Weighted cluster bounds for the extended Hubbard model on the two-leg ladder with flux π at n = 1

Spin-½ electrons move on an infinite one-dimensional lattice with sites A and B in each cell. Each cell's bonds, with the far end's cell offset in brackets, are of two types:
  α: A–A(1), with t = 1; B–B(1), with t = −1
  β (rungs): A–B, with t = 1
Each site has three bonds.

  H = Σ_bonds [−t T_ij + V q_i q_j] + Σ_sites (U/2) q_i²,

with T_ij = Σ_σ (c†_iσ c_jσ + h.c.) and q_i = n_i − 1. Here V = 1 and U = 16. There is n = 1 electron per site, and e is the ground-state energy per site. How well do clusters of 2 to 8 sites bound e from below?

Bounds are rounded outwards (lower ones down, upper ones up), and levels are rounded down unless marked “about”. Unless stated otherwise, gaps and percentages come from the printed numbers.

Single bonds. Sharing each site's terms equally among its bonds writes H as a sum of two-site operators h.
  α, 2 per cell: h = −T_12 + q_1 q_2 + (8/3)(q_1² + q_2²). Its covalent and even ionic singlets form [[0, −2], [−2, 13/3]]. With N = 0 to 4 electrons the lowest levels are 19/3, 5/3, 13/6 − (1/6)√313 ≥ −0.7820, 5/3 and 19/3.
  β, 1 per cell: the same h as α.
The minima add, so e ≥ [2 × (−0.782) − 0.782]/2 = −1.1730.

Upper bounds come from trial states. Uncorrelated sites, filled at random so as to minimize just the on-site terms, have energy 0. A Hartree–Fock state in a doubled cell (local spins up to 0.49, hardly any net spin) gives e ≤ −0.19936. Matrix-product states of bond dimension 16, 40 and 100 give e ≤ −0.24838, −0.25551 and −0.25567. A gap is the distance from a lower bound to −0.25567, relative to the energy 0.25567 gained over the uncorrelated sites.

Anderson's clusters. Averaging a ground state over the lattice's symmetries keeps its energy and gives equivalent terms equal means. All sites are equivalent. Symmetries may change signs of c, so within a type a hopping on a bond of opposite t counts with a minus sign. So if a cluster operator h has the same total coefficient, for each type of term, as one cell of H, then 2e = ⟨h⟩, which is at least the lowest level λ of h over all sectors of particle number and Sᶻ. Particle–hole symmetry makes a chemical potential unnecessary. A cluster's means refer to the lowest state of h, or to a mixture if there are several. The table gives the lower bound on e when each total is shared equally, and when the shares are optimized. Sites are named by position, so B1 is site B of cell 1.
row | sites | shape | bonds | largest sector | equal weights | optimized | gap | seconds
(a) | A0 B0 A1 | path | 1α 1β | 9 | −0.84042 | −0.59935 | 134% | <0.1
(b) | A0 B0 A1 B1 | 4-ring | 2α 2β | 36 | −0.58347 | −0.58347 | 128% | <0.1
(c) | A0 A1 B1 A2 | star | 2α 1β | 36 | −0.52567 | −0.32519 | 27% | <0.1
(d) | A0 B0 A1 B1 A2 | 4-ring, one dangling site | 3α 2β | 100 | −0.43861 | −0.31020 | 21% | 0.2
(e) | A0 B0 A1 B1 A2 B2 | two 4-rings | 4α 3β | 400 | −0.37721 | −0.28918 | 13% | 0.3
(f) | A0 B0 A1 B1 A2 B2 A3 | two 4-rings, one dangling site | 5α 3β | 1225 | −0.35852 | −0.27331 | 6.9% | 2
(g) | A0 B0 A1 B1 A2 B2 A3 B3 | three 4-rings | 6α 4β | 4900 | −0.33765 | −0.26560 | 3.9% | 9
Optimized, (c) with 4 sites beats every equal-weight row. At equal size, optimized (c) beats (b) despite having fewer bonds.

Number the sites as listed, from 1. Row (a) has bonds α 13, β 12. Its optimized weights round to
  h = −2 T_13 − T_12 + 12.84 q_1² − 0.02 q_2² + 3.18 q_3² + 2 q_1 q_3 + q_1 q_2.
With 0, 1, 2, … electrons the lowest levels are about 19.00, 2.73, −1.196, −1.199, −1.196, 2.73, 19.00. The proved minimum gives e ≥ −1.19887/2 ≥ −0.59944. A separate certificate, not shown, has less rounded coefficients, and its own minimum over all particle numbers gives −0.59935.

Row (d) has bonds α 13 24 35, β 12 34. Its optimized weights round to
  h = −0.99 T_13 + 0.11 T_24 − 0.9 T_35 − 0.1 T_12 − 0.9 T_34 + 1.48 q_1² − 0.02 q_2² + 13.06 q_3² + 1.26 q_4² + 0.22 q_5² + 1.27 q_1 q_3 − 0.33 q_2 q_4 + 1.06 q_3 q_5 − 0.15 q_1 q_2 + 1.15 q_3 q_4.
The levels are about 19.00, 2.28, 0.57, −0.35, −0.614, −0.620, −0.614, −0.35, 0.57, 2.28, 19.00. The proved minimum gives e ≥ −0.62047/2 ≥ −0.31024. A separate certificate with less rounded coefficients gives −0.31020.

Row (e) has bonds α 13 24 35 46, β 12 34 56. Its optimized weights round to
  h = −(T_13 + T_35)/2 + (T_24 + T_46)/2 − 0.04(T_12 + T_56)/2 − 0.96 T_34 + 0.7(q_1² + q_5²)/2 + 0.7(q_2² + q_6²)/2 + 7.3 q_3² + 7.3 q_4² + 0.99(q_1 q_3 + q_3 q_5)/2 + 1.01(q_2 q_4 + q_4 q_6)/2 + 0.36(q_1 q_2 + q_5 q_6)/2 + 0.64 q_3 q_4.
The levels are about 19.00, 9.04, 1.36, 0.70, 0.08, −0.29, −0.578, −0.29, 0.08, 0.70, 1.36, 9.04, 19.00. The proved minimum gives e ≥ −0.57839/2 ≥ −0.28920. A separate certificate with less rounded coefficients gives −0.28918.

Row (f) has bonds α 13 24 35 46 57, β 12 34 56. In its certificate, h is the sum over rows of the coefficient times the average of the operators.
operators | equal share | mean at equal shares (uncertified) | optimized coefficient, rounded
T_ij on α bonds, total −2:
  T_13 | 1/5 | 0.56 | −0.51
  −T_24 | 1/5 | 0.52 | −0.24
  T_35 | 1/5 | 0.42 | −0.77
  −T_46 | 1/5 | 0.50 | −0.23
  T_57 | 1/5 | 0.54 | −0.25
T_ij on β bonds, total −1:
  T_12 | 1/3 | 0.44 | −0.02
  T_34 | 1/3 | 0.38 | −0.75
  T_56 | 1/3 | 0.37 | −0.23
q_i², total 16:
  q_1² | 1/7 | 0.04 | 0.19
  q_2² | 1/7 | 0.04 | 0.04
  q_3² | 1/7 | 0.06 | 6.85
  q_4² | 1/7 | 0.06 | 4.14
  q_5² | 1/7 | 0.06 | 4.27
  q_6² | 1/7 | 0.04 | 0.52
  q_7² | 1/7 | 0.03 | −0.01
q_i q_j on α bonds, total 2:
  q_1 q_3 | 1/5 | −0.03 | −0.38
  q_2 q_4 | 1/5 | −0.02 | 0.67
  q_3 q_5 | 1/5 | −0.02 | 0.03
  q_4 q_6 | 1/5 | −0.02 | 1.09
  q_5 q_7 | 1/5 | −0.02 | 0.59
q_i q_j on β bonds, total 1:
  q_1 q_2 | 1/3 | −0.02 | −0.21
  q_3 q_4 | 1/3 | −0.01 | −0.05
  q_5 q_6 | 1/3 | −0.01 | 1.26
The levels are about 19.00, 11.64, 5.44, 0.12, −0.47, −0.49, −0.542, −0.547, −0.542, −0.49, −0.47, 0.12, 5.44, 11.64, 19.00. The proved minimum gives e ≥ −0.54671/2 ≥ −0.27336. A separate certificate with less rounded coefficients gives −0.27331. Equal weights let ⟨T_13⟩ exceed ⟨T_35⟩ by 0.14, and the optimum brings both to about 0.38.

Reweighting (f) gains 0.08521, or 83% of its gap at equal weights. By the unrounded bounds of separate runs, reweighting only q_i² gives 45% of that gain, only T_ij gives 2% and only q_i q_j gives 1%. Reweighting all but q_i² gives 6%, all but T_ij gives 78% and all but q_i q_j gives 99%.

The gap 0.01764 of (f) splits among the terms of H by the difference of their uncertified means (each T as on the first bond of its type):
term | coefficient per site | mean in the bound | in the best trial state | part of the gap
T_ij on α bonds | −1 | 0.37730 | 0.31525 | 0.06205
T_ij on β bonds | −0.5 | 0.36510 | 0.39755 | −0.01623
q_i² | 8 | 0.03813 | 0.03438 | −0.03000
q_i q_j on α bonds | 1 | −0.01258 | −0.01017 | 0.00241
q_i q_j on β bonds | 0.5 | −0.01191 | −0.01313 | −0.00061
These approximate parts add up to 0.01762.

Result: −0.26560 ≤ e ≤ −0.25567, a gap of 3.9%. The lower bound comes from row (g), by a separate certificate that is not shown. The best mean-field energy found, −0.19936, is too high by 0.05631 to 0.06624.